Rotational levels of ⁹Be⁶³Cu up to J = 80

For the ²Σ⁺ state of ⁹Be⁶³Cu, with electron spin ignored, let ρ = r/(2.112 Å) > 0 be the scaled bond length and z = 1 − 1/ρ. At rotational quantum number J, in cm⁻¹,

H_J = 0.4794(−d²/dρ² + J(J + 1)/ρ²) + V, V = 106300z² − 79000z³ − 212000z⁴ − 205000z⁵ + 1900000z⁶.

The constant B = 0.4794 belongs to the reduced mass 7.8832 u. V was fitted to B3LYP/def2-TZVPP energies from 1.78 to 2.72 Å (rms error 4 cm⁻¹ about its unrounded minimum) and made to keep a single well outside that range; the rounded numbers define H_J.

Bound the lowest eigenvalue E(J) for J ≤ 80, and the rotational constant B₀ = 0.4794⟨1/ρ²⟩ of the J = 0 state. All claims are about this model, not about experiment.

Bounds, including the coefficients of linear ones, the range of B₀'s percentage change and any figure marked "at least", are rounded outwards (lower ones down, upper ones up). Gaps and percentages come from the printed numbers.

By Sturm's theorem V ≥ 72260z² for all z < 1. The right side is Kratzer's potential, 72260/ρ² − 144520/ρ + 72260. Its 1/ρ² term joins the centrifugal one, leaving a Coulomb problem at any J. With g = 72260/0.4794 = 150730.079 and n = ½ + √(g + (J + ½)²),

E(J) ≥ 72260·(1 − g/n²).

At J = 0, n = 388.740041 and E ≥ 185.8; at J = 80, n = 396.997578 and E ≥ 3152.9. The curve 71000(z + 0.003)² − 2, also under V and with its own g = 148101.794, gives a lower bound β on the next level when n is raised by 1.

Trial functions ρ^p exp(−bρ) have rational moments. For J = 0 take p = 468.6 and b = 467, so that (937.2 − k)⟨zᵏ⁺¹⟩ = (3.2 − 2k)⟨zᵏ⟩ + k⟨zᵏ⁻¹⟩ and ⟨z⟩ = 0.00341, ⟨z²⟩ = 0.00107252, ⟨z³⟩ = 6.38×10⁻⁶, ⟨z⁴⟩ = 3.43×10⁻⁶, ⟨z⁵⟩ = 9.75×10⁻⁹ and ⟨z⁶⟩ = 1.83×10⁻⁸. The kinetic energy is 0.4794·467²/936.2 = 111.677 and ⟨V⟩ = 114.009 − 0.504 − 0.726 − 0.002 + 0.035. The sum ε, rounded up below, is an upper bound, and with the variance σ² Temple's lower bound is ε − σ²/(β − ε).

J | Kratzer's bound | p | b | ε | σ² | β | Temple's bound
0 | 185.8 | 468.6 | 467 | 224.49 | 47.4 | 551.6 | 224.34
20 | 385.8 | 467.46 | 465 | 424.33 | 48.9 | 751.3 | 424.17
40 | 960.6 | 465 | 460 | 1000.45 | 54.0 | 1324.9 | 1000.27
60 | 1892.3 | 462.3 | 453 | 1940.14 | 59.4 | 2254.3 | 1939.94
80 | 3152.9 | 457.15 | 442 | 3222.47 | 69.0 | 3511.4 | 3222.22

At J = 80 the gap between the bounds, relative to the rotational energy 2998, is 2.3% with Kratzer's curve (200 ms) and 0.0083% with Temple's (70 ms, given β). Mixing in the powers ρ^(p−2) to ρ^(p+2) gives [3222.40773, 3222.40789], or 5.3×10⁻⁶% (4 ms, given β, p and b), and with ρ^(p−4) to ρ^(p+4) the gap is 3.3×10⁻⁸% (7 ms). Those nine functions give 224.451887 ≤ E(0) ≤ 224.451888, 424.285345 ≤ E(20) ≤ 424.285346, 1000.399660 ≤ E(40) ≤ 1000.399661, 1940.090787 ≤ E(60) ≤ 1940.090788 and 3222.407866 ≤ E(80) ≤ 3222.407867.

H_J is linear in λ = J(J + 1), so E is a minimum of linear functions and concave in λ. It lies above the chord from λ = 0 to 6480, and below the line given by the J = 0 trial function, whose ⟨1/ρ²⟩ is 934²/(937.2·936.2). For all 81 values of J at once,

224.451 + 0.462647λ ≤ E(J) ≤ 224.49 + 0.476641λ.

At J = 40 (λ = 1640) this reads 983.19208 ≤ E ≤ 1006.18124. The chord loses 17 there, against 40 for Kratzer's curve.

B₀ is the slope at λ = 0, so it lies between the slopes of the chords on either side. The operator is just as well defined for the unphysical λ = ±¼. Thirteen functions give E ≥ 224.33271019 at λ = −¼, E ≤ 224.45188767 at 0 and E ≥ 224.57106487 at ¼, so 0.4767088 ≤ B₀ ≤ 0.4767100. Zero-point motion thus changes the rotational constant of ⁹Be⁶³Cu by −0.5614% to −0.5611%. Dunham's first-order estimate, with ω = 2√(0.4794·106300) and a₁ = −79000/106300 − 2, is B + 3B²(1 + a₁)/ω = 0.4767380, too high by at least 2.7×10⁻⁵.

Concavity also makes the rigid rotor E(0) + B₀λ an upper bound. Its certified excess, beside the usual centrifugal estimate (0.4794²/106300)λ², is:

J | excess | estimate
20 | [0.38423, 0.38475] | 0.38138
40 | [5.8546, 5.8567] | 5.8150
60 | [29.1153, 29.1198] | 28.962
80 | [91.1170, 91.1249] | 90.785

At J = 80 the estimate is too low by at least 0.33.

Gaps and ratios use the printed bounds unless stated. Intermediate decimals and uncertified values are each rounded from full precision.